Free energy of a spin-3/2 Heisenberg cluster of six sites

Quantum spins a, b, c, d, e, f of size 3/2 have H = ΣJ S·S′ = 3 (a·f + b·f + c·f + d·f) + e·f. With ħ and Boltzmann's constant 1, bound F = −T ln Z at T = 10.

Bounds are rounded outwards (lower ones down, upper ones up), and the gaps between them come from the printed numbers.

There are 4⁶ = 4096 states. With X = S(S + 1) = 15/4, the means mₙ of Hⁿ over them are m₁ = 0, m₂ = ΣJ²XX′/3 = (4×9×(15/4)² + (15/4)²)/3 = 2775/16 and, with no triangles, m₃ = −ΣJ³XX′/6 = −(4×27×(15/4)² + (15/4)²)/6 = −8175/32. Exact integer traces give the next ones as 18913125/256, −87212175/256.

Adding angular momenta, 3 f·(a + b + c + d) ≥ −63/2 and e·f ≥ −15/4, so H ≥ −141/4. Parallel spins give the ceiling 117/4.

Z/4096 is the mean over the spectrum of φ(x) = exp(−(1/10)x), whose derivatives alternate in sign. A Gauss, Radau or Lobatto rule replaces the spectrum by a few weighted nodes with the same first K moments. It fixes none, one or both of those two ends as nodes, and the others are the roots of an orthogonal polynomial. By Hermite's remainder it overestimates Z if it has a node at −141/4, and otherwise underestimates it.
K = 2: Radau gives (925/7552) φ(−141/4) + 0.8775 φ(925/188) ≈ 4.1588 + 0.5365, so F ≥ −98.644.
   Radau gives 0.8315 φ(−925/156) + (925/5488) φ(117/4) ≈ 1.5044 + 0.0090, so F ≤ −87.321.
K = 3: Lobatto gives 0.066224 φ(−141/4) + 0.82805 φ(−0.9155) + 0.10573 φ(117/4) ≈ 2.2486 + 0.9074 + 0.0057, so F ≥ −94.689.
   Gauss, from the roots of 592x² + 872x − 102675, gives 0.472082 φ(−13.9266) + 0.5279 φ(12.45) ≈ 1.9004 + 0.1520, so F ≤ −90.367.
K = 4: Radau, from the roots of 100364x² − 722933x − 13122525, gives 0.03126 φ(−141/4) + 0.5839 φ(−8.387) + 0.3848 φ(15.59) ≈ 1.061 + 1.351 + 0.081, so F ≥ −92.313.
   Radau, from the roots of 572432x² + 6623584x − 65006325, gives 0.31379 φ(−17.911) + 0.6308 φ(6.340) + 0.05542 φ(117/4) ≈ 1.8815 + 0.3346 + 0.0030, so F ≤ −91.148.
K = 5: Lobatto, from the roots of x² + 2.5390x − 121.83, gives 0.019915 φ(−141/4) + 0.43604 φ(−12.380) + 0.50559 φ(9.8409) + 0.038454 φ(117/4) ≈ 0.676 + 1.504 + 0.189 + 0.002, so F ≥ −91.811.
   Gauss, from the roots of x³ + 4.3190x² − 419.61x − 493.61, gives 0.174114 φ(−22.2107) + 0.58705 φ(−1.1661) + 0.2388 φ(19.06) ≈ 1.6048 + 0.6597 + 0.0355, so F ≤ −91.506.
K = 6: Radau, from the roots of x³ − 6.7524x² − 339.86x + 953.98, gives 0.01204 φ(−141/4) + 0.27776 φ(−16.822) + 0.53566 φ(2.7192) + 0.1745 φ(20.86) ≈ 0.4088 + 1.4936 + 0.4081 + 0.0217, so F ≥ −91.646.
   Radau, from the roots of x³ + 16.2611x² − 281.428x − 1849.77, gives 0.115257 φ(−24.6367) + 0.5072 φ(−5.436) + 0.35275 φ(13.812) + 0.024780 φ(117/4) ≈ 1.3540 + 0.8735 + 0.0886 + 0.0013, so F ≤ −91.582.

Twenty traces took 16 s. Gaps are relative to −T ln 4096 − F, which is 8.43 at the last row's midpoint.
K | F ≥ | F ≤ | gap
6 | −91.646 | −91.582 | 0.76%
7 | −91.618 | −91.605 | 0.15%
8 | −91.6111 | −91.6089 | 0.026%
9 | −91.60995 | −91.60962 | 0.0039%
10 | −91.609786 | −91.609738 | 0.00057%
11 | −91.6097645 | −91.6097581 | 7.6×10⁻⁵%
For the lower bound at K = 6, the bond-by-bond floor −195/4 gives −91.707, and the floor −33.51 from a certified diagonalization gives −91.639.

Lieb's coherent-state bounds put Z/4096 between those of classical spins of lengths S and S + 1. On this tree they are products of sinh(u)/u over bonds, where u is |J|/T times the two lengths. The shorter spins have u = 27/40 (×4), 9/40 and the longer ones 15/8 (×4), 5/8, so −105.00 ≤ F ≤ −86.25.

The susceptibility has χT = tr M²e^(−H/T)/Z, with M = ΣSᶻ. The same rules bound that trace, on the spectrum weighted by M², and it is divided by the opposite bound on Z. The mean of M² over all states is ΣX/3 = 15/2, that of M²H is (2/9)ΣJXX′ = 325/8, and higher powers of H give 56275/32, 1888165/128, 443811775/512, 12342613165/2048. With K = 12:
T | F ≥ | F ≤ | χT ≥ | χT ≤
40 | −334.895 | −334.894 | 6.636 | 6.637
20 | −170.711 | −170.710 | 6.098 | 6.099
10 | −91.610 | −91.609 | 5.902 | 5.903
5 | −56.364 | −56.362 | 7.279 | 7.283
5/2 | −42.45 | −42.34 | 9.74 | 10.49